Rotating before bounding: nine Pauli strings on five qubits

Each site has a spin ½ with Pauli matrices X, Y, Z, and a string is a product of these. Enclose the lowest eigenvalue E₀ of
  (a) H = −Y₁Z₂ − Y₁Y₂ − X₂X₄ − Y₂Z₄ + X₂Y₅ + Z₃X₄ + X₃Z₄ − Z₃Y₅ − X₁X₃Z₅
  (b) H = Y₁Z₂ − 3Y₁Y₂ − X₂X₄ − 2Y₂Z₄ − X₂Y₅ − Z₃X₄ − 4X₃Z₄ − 2Z₃Y₅ − 3X₁X₃Z₅
  (c) H = 3Y₁Z₂ + 3Y₁Y₂ + X₂X₄ − 2Y₂Z₄ + X₂Y₅ + 3Z₃X₄ + 2X₃Z₄ + 3Z₃Y₅ − 3X₁X₃Z₅

Bounds, including intermediate ones, are rounded outwards (lower ones down, upper ones up). Percentages come from the rounded numbers as printed.

(a) A sum Σ aP of mutually anticommuting strings squares to Σ a², so it is at least −√(Σ a²). Splitting the terms into such groups,
  −Y₁Z₂ − Y₁Y₂ − X₁X₃Z₅ + X₂Y₅ ≥ −√(1 + 1 + 1 + 1) = −2
  Z₃X₄ − Y₂Z₄ ≥ −√(1 + 1) = −√2
  X₃Z₄ − Z₃Y₅ ≥ −√(1 + 1) = −√2
  −X₂X₄ ≥ −1
and E₀ ≥ −3 − 2√2 ≥ −5.8285.

A unitary U = exp(iθG/2) keeps the spectrum but changes this bound, so G and θ can be chosen to improve it. A string P that anticommutes with G becomes U†PU = cP + i·sPG, where c = cos θ and s = sin θ. G = Y₃Z₄Y₅ with c = 0.6, s = 0.8 sends
  −X₂X₄ → −0.6X₂X₄ − 0.8X₂Y₃Y₄Y₅, X₃Z₄ → 0.6X₃Z₄ − 0.8Z₃Y₅, −Z₃Y₅ → −0.6Z₃Y₅ − 0.8X₃Z₄
and gives H′ = −Y₁Z₂ − Y₁Y₂ − 0.6X₂X₄ − 0.8X₂Y₃Y₄Y₅ − Y₂Z₄ + X₂Y₅ + Z₃X₄ − 0.2X₃Z₄ − 1.4Z₃Y₅ − X₁X₃Z₅.

Grouping again,
  −Y₁Z₂ − Y₁Y₂ − X₁X₃Z₅ + X₂Y₅ ≥ −2
  −0.6X₂X₄ − 0.2X₃Z₄ ≥ −0.633
  Z₃X₄ − Y₂Z₄ ≥ −1.415
  −1.4Z₃Y₅ − 0.8X₂Y₃Y₄Y₅ ≥ −1.613
so E₀ ≥ −5.661.

For an upper bound, use the original H and start from the uniform mixture with X₂X₄ = Y₂Z₄ = X₁X₃Z₅ = Z₃Y₅ = 1. Apply U in turn for
  G = Z₂Z₄Y₅, c₁ = 21/29, s₁ = −20/29
  G = X₂X₃Y₄, c₂ = 15/17, s₂ = −8/17
  G = Y₁Z₂X₄, c₃ = 24/25, s₃ = −7/25
  G = Y₁Y₂X₄, c₄ = 24/25, s₄ = 7/25
Only products of the fixed strings have nonzero means in the starting state, so ⟨Y₁Z₂⟩ = c₂c₃s₄ = 504/2125, ⟨Y₁Y₂⟩ = −c₂s₃ = 21/85, ⟨X₂X₄⟩ = c₂c₃c₄ = 1728/2125, ⟨Y₂Z₄⟩ = c₁c₄ = 504/725, ⟨X₂Y₅⟩ = s₁c₃c₄ = −2304/3625, ⟨Z₃X₄⟩ = s₁ = −20/29, ⟨X₃Z₄⟩ = s₂c₃c₄ = −4608/10625, ⟨Z₃Y₅⟩ = c₂ = 15/17, ⟨X₁X₃Z₅⟩ = c₁c₃c₄ = 12096/18125. This gives ⟨H⟩ = −504/2125 − 21/85 − 1728/2125 − 504/725 − 2304/3625 − 20/29 − 4608/10625 − 15/17 − 12096/18125 ≤ −5.3012.

Hence −5.661 ≤ E₀ ≤ −5.3012, a gap of 6.8% of the trial energy's depth below the spectrum's mean (at 0). Numerically (uncertified) E₀ ≈ −5.4494, so the lower bound has 59% of the slack.

(b) Grouping the terms,
  Y₁Z₂ − 3Y₁Y₂ − 3X₁X₃Z₅ − X₂Y₅ ≥ −√(1 + 9 + 9 + 1) = −2√5
  −Z₃X₄ − 2Y₂Z₄ ≥ −√(1 + 4) = −√5
  −4X₃Z₄ − 2Z₃Y₅ ≥ −√(16 + 4) = −2√5
  −X₂X₄ ≥ −1
and E₀ ≥ −1 − 5√5 ≥ −12.1804.

G = X₂X₃Y₄ with c = 0.96, s = −0.28 sends
  Y₁Z₂ → 0.96Y₁Z₂ + 0.28Y₁Y₂X₃Y₄, −3Y₁Y₂ → −2.88Y₁Y₂ + 0.84Y₁Z₂X₃Y₄, −X₂X₄ → −0.96X₂X₄ − 0.28X₃Z₄, −4X₃Z₄ → −3.84X₃Z₄ + 1.12X₂X₄, −2Z₃Y₅ → −1.92Z₃Y₅ − 0.56X₂Y₃Y₄Y₅
and gives H′ = 0.96Y₁Z₂ + 0.28Y₁Y₂X₃Y₄ − 2.88Y₁Y₂ + 0.84Y₁Z₂X₃Y₄ + 0.16X₂X₄ − 4.12X₃Z₄ − 2Y₂Z₄ − X₂Y₅ − Z₃X₄ − 1.92Z₃Y₅ − 0.56X₂Y₃Y₄Y₅ − 3X₁X₃Z₅.

Grouping again,
  0.96Y₁Z₂ − 2.88Y₁Y₂ − 3X₁X₃Z₅ − X₂Y₅ ≥ −4.384
  0.16X₂X₄ − 0.56X₂Y₃Y₄Y₅ ≥ −0.583
  −Z₃X₄ − 2Y₂Z₄ ≥ −2.237
  −4.12X₃Z₄ + 0.84Y₁Z₂X₃Y₄ + 0.28Y₁Y₂X₃Y₄ − 1.92Z₃Y₅ ≥ −4.631
so E₀ ≥ −11.835.

For an upper bound, use the original H and take these blocks side by side (unnormalized, with Z = 1 on ↑):
  7|↑↑⟩ + (1 − 6i)|↑↓⟩ + (−4 − 5i)|↓↑⟩ + (−4 + 4i)|↓↓⟩ on sites 1 and 2, with ⟨X₁⟩ = −112/159, ⟨X₂⟩ = 2/53, ⟨Y₂⟩ = −52/53, ⟨Y₁Y₂⟩ = 36/53, ⟨Y₁Z₂⟩ = −10/53
  |↑↑↑⟩ + 7|↑↓↑⟩ + 2i|↑↓↓⟩ + |↓↑↑⟩ − 7|↓↓↑⟩ + 2i|↓↓↓⟩ on sites 3, 4 and 5, with ⟨X₄⟩ = ⟨Y₅⟩ = 0, ⟨Z₄⟩ = ⟨X₃Z₅⟩ = −26/27, ⟨X₃Z₄⟩ = 23/27, ⟨Z₃X₄⟩ = 7/27, ⟨Z₃Y₅⟩ = 14/27
A term's mean is the product of its parts' means in the blocks. This gives ⟨H⟩ = −10/53 − 3·(36/53) − 2·(−52/53)·(−26/27) − 7/27 − 4·(23/27) − 2·(14/27) − 3·(−112/159)·(−26/27) ≤ −10.8546.

Hence −11.835 ≤ E₀ ≤ −10.8546, a gap of 9.0% of the trial energy's depth below the spectrum's mean (at 0). Numerically E₀ ≈ −11.5445, so the upper bound has 70% of the slack.

(c) Grouping the terms,
  3Y₁Z₂ + 3Y₁Y₂ − 3X₁X₃Z₅ + X₂Y₅ ≥ −√(9 + 9 + 9 + 1) = −2√7
  3Z₃X₄ − 2Y₂Z₄ ≥ −√(9 + 4) = −√13
  2X₃Z₄ + 3Z₃Y₅ ≥ −√(4 + 9) = −√13
  X₂X₄ ≥ −1
and E₀ ≥ −1 − 2√7 − 2√13 ≥ −13.5027.

G = Y₁Y₂X₄ with c = 0.96, s = −0.28 sends
  3Y₁Z₂ → 2.88Y₁Z₂ − 0.84X₂X₄, X₂X₄ → 0.96X₂X₄ + 0.28Y₁Z₂, −2Y₂Z₄ → −1.92Y₂Z₄ − 0.56Y₁Y₄, X₂Y₅ → 0.96X₂Y₅ + 0.28Y₁Z₂X₄Y₅, 2X₃Z₄ → 1.92X₃Z₄ + 0.56Y₁Y₂X₃Y₄, −3X₁X₃Z₅ → −2.88X₁X₃Z₅ − 0.84Z₁Y₂X₃X₄Z₅
and gives H′ = 3.16Y₁Z₂ + 0.12X₂X₄ + 3Y₁Y₂ − 1.92Y₂Z₄ − 0.56Y₁Y₄ + 0.96X₂Y₅ + 0.28Y₁Z₂X₄Y₅ + 3Z₃X₄ + 1.92X₃Z₄ + 0.56Y₁Y₂X₃Y₄ + 3Z₃Y₅ − 2.88X₁X₃Z₅ − 0.84Z₁Y₂X₃X₄Z₅.
G = Y₁X₃X₄ with c = 0.96, s = −0.28 sends
  −1.92Y₂Z₄ → −1.8432Y₂Z₄ − 0.5376Y₁Y₂X₃Y₄, −0.56Y₁Y₄ → −0.5376Y₁Y₄ + 0.1568X₃Z₄, 3Z₃X₄ → 2.88Z₃X₄ + 0.84Y₁Y₃, 1.92X₃Z₄ → 1.8432X₃Z₄ + 0.5376Y₁Y₄, 0.56Y₁Y₂X₃Y₄ → 0.5376Y₁Y₂X₃Y₄ − 0.1568Y₂Z₄, 3Z₃Y₅ → 2.88Z₃Y₅ + 0.84Y₁Y₃X₄Y₅, −2.88X₁X₃Z₅ → −2.7648X₁X₃Z₅ − 0.8064Z₁X₄Z₅, −0.84Z₁Y₂X₃X₄Z₅ → −0.8064Z₁Y₂X₃X₄Z₅ + 0.2352X₁Y₂Z₅
and gives H″ = 3.16Y₁Z₂ + 0.12X₂X₄ + 3Y₁Y₂ − 2Y₂Z₄ + 2X₃Z₄ + 0.96X₂Y₅ + 0.28Y₁Z₂X₄Y₅ + 2.88Z₃X₄ + 0.84Y₁Y₃ + 2.88Z₃Y₅ + 0.84Y₁Y₃X₄Y₅ − 2.7648X₁X₃Z₅ − 0.8064Z₁X₄Z₅ − 0.8064Z₁Y₂X₃X₄Z₅ + 0.2352X₁Y₂Z₅.

Grouping again,
  3.16Y₁Z₂ + 3Y₁Y₂ − 2.7648X₁X₃Z₅ − 0.8064Z₁X₄Z₅ + 0.96X₂Y₅ ≥ −5.311
  0.84Y₁Y₃ + 2X₃Z₄ + 2.88Z₃Y₅ ≥ −3.606
  0.12X₂X₄ + 0.2352X₁Y₂Z₅ + 0.28Y₁Z₂X₄Y₅ ≥ −0.385
  2.88Z₃X₄ − 2Y₂Z₄ − 0.8064Z₁Y₂X₃X₄Z₅ + 0.84Y₁Y₃X₄Y₅ ≥ −3.695
so E₀ ≥ −12.997.

For an upper bound, use the original H and start from the uniform mixture with X₂X₄ = Z₃Y₅ = −1, Y₂Z₄ = X₁X₃Z₅ = 1. Apply U in turn for
  G = Z₂Z₄Y₅, c₁ = 4/5, s₁ = −3/5
  G = Y₁Z₂X₄, c₂ = 4/5, s₂ = −3/5
  G = Y₁Y₂X₄, c₃ = 15/17, s₃ = 8/17
  G = Y₃Z₄Y₅, c₄ = 15/17, s₄ = −8/17
Then ⟨Y₁Z₂⟩ = −c₂s₃ = −32/85, ⟨Y₁Y₂⟩ = s₂ = −3/5, ⟨X₂X₄⟩ = −c₂c₃c₄ = −180/289, ⟨Y₂Z₄⟩ = c₁c₃ = 12/17, ⟨X₂Y₅⟩ = s₁c₂c₃ = −36/85, ⟨Z₃X₄⟩ = s₁ = −3/5, ⟨X₃Z₄⟩ = s₄ = −8/17, ⟨Z₃Y₅⟩ = −c₄ = −15/17, ⟨X₁X₃Z₅⟩ = c₁c₂c₃ = 48/85. This gives ⟨H⟩ = 3·(−32/85) + 3·(−3/5) − 180/289 − 2·(12/17) − 36/85 + 3·(−3/5) + 2·(−8/17) + 3·(−15/17) − 3·(48/85) ≤ −12.4698.

Hence −12.997 ≤ E₀ ≤ −12.4698, a gap of 4.2% of the trial energy's depth below the spectrum's mean (at 0). Numerically E₀ ≈ −12.8509, so the upper bound has 72% of the slack.